A random-field ferromagnet on the kagome lattice, repeating every 12 sites

The infinite kagome lattice consists of the integer points (x, y) with x and y not both even, with metric R² = x² + xy + y². Spins σ = ±1 have H = −Σ J σσ′ − Σ η σ, with bonds on the pairs at R² = 1. The couplings have periods (4,0) and (0,4). A cell's sites are a (1,0), b (3,0), c (0,1), d (1,1), e (2,1), f (3,1), g (1,2), h (3,2), i (0,3), j (1,3), k (2,3), l (3,3). Two letters name a bond, which may cross into the next cell. Unless listed, J = 1 and η = 0.

Sample 1: η = −2 on a, f, h; η = 2 on i; η = 4 on d.
Sample 2: η = 1 on f; η = −2 on j; η = −4 on d; η = 4 on e, k.
Sample 3: η = 2 on b, c; η = 3 on a; η = −4 on l; η = 4 on d.
Sample 4: η = 1 on b, k; η = 2 on f, l; η = −3 on i; η = −4 on d.

Bound each sample's ground-state energy per cell, E₀, over all configurations of the infinite lattice.

Per cell, E = −S + 2W, where S is the sum of the strengths |J| and |η|, and W is that sum over the broken (positive) terms. A path of bonds between opposite fields, written [a…b], must break a bond or an end's field. If such paths are weighted so that those through each term add to at most its strength, their total weight is at most W. Those tried here repeat no letter and have at most 6 terms.

Sample 1 has S = 36. Its shortest candidate has 3 terms ([ad]), and the best weights give W ≥ 1. Breaking ad in every cell would pay for it, but gives [acd] no break. Allowing up to 4, 5 terms (8, 29 candidates) gives 5, 6.
The certificate puts weight 1 on [ad], [dch], [def], [fbi], [hli], [ajgd]. So E₀ ≥ −36 + 2·6 = −24.
Setting σ = +1 on the whole cell breaks a, f, h (a single letter is a field), so W = 6 and E₀ = −24. The shortest paths proved 17% of W. A ground state can break terms with spare strength only at zero density, and here these are ac, ak, be, bl, cf, eg, fh, gi, hk, ij, jk, kl.

Sample 2 has S = 39. Its shortest candidates have 3 terms ([de], [jk]), and the best weights give W ≥ 2. Breaking de, jk in every cell would pay for these, but gives [dcf] no break. Allowing up to 4, 5 terms (8, 26 candidates) gives 5, 6.
The certificate puts weight 1 on [de], [jk], [dcf], [dak], [dge], [jilk]. So E₀ ≥ −39 + 2·6 = −27.
Setting σ = +1 on the whole cell breaks d, j, so W = 6 and E₀ = −27. The shortest paths proved 33% of W. Strength is spare on ac, aj, be, bf, bi, bl, ch, ef, fh, gi, gj, hk, hl, e, k.

Sample 3 has S = 39. Its shortest candidate has 3 terms ([bl]), and the best weights give W ≥ 1. Breaking bl in every cell would pay for it, but gives [akl] no break. Allowing up to 4 terms (4 candidates) gives 4.
The certificate puts weight 1 on [bl], [akl], [bil], [chl]. So E₀ ≥ −39 + 2·4 = −31.
Setting σ = +1 on the whole cell breaks l, so W = 4 and E₀ = −31. The shortest paths proved 25% of W. Strength is spare on ac, ad, aj, be, bf, cd, cf, de, dg, ef, eg, fh, gi, gj, hk, ij, jk, a, c, d.

Sample 4 has S = 37. Its shortest candidates have 3 terms ([bi], [il]), and the best weights give W ≥ 2. Breaking bi, il in every cell would pay for these, but gives [bed] no break. Allowing up to 4, 5 terms (11, 37 candidates) gives 5, 6.
The certificate puts weight 1 on [bi], [il], [dcf], [dak], [def], [ijkl]. So E₀ ≥ −37 + 2·6 = −25.
Setting σ = −1 on the whole cell breaks b, f, k, l, so W = 6 and E₀ = −25. The shortest paths proved 33% of W. Strength is spare on ac, aj, be, bf, bl, ch, dg, eg, fh, gi, gj, hk, hl, d.

All this took 0.07 s.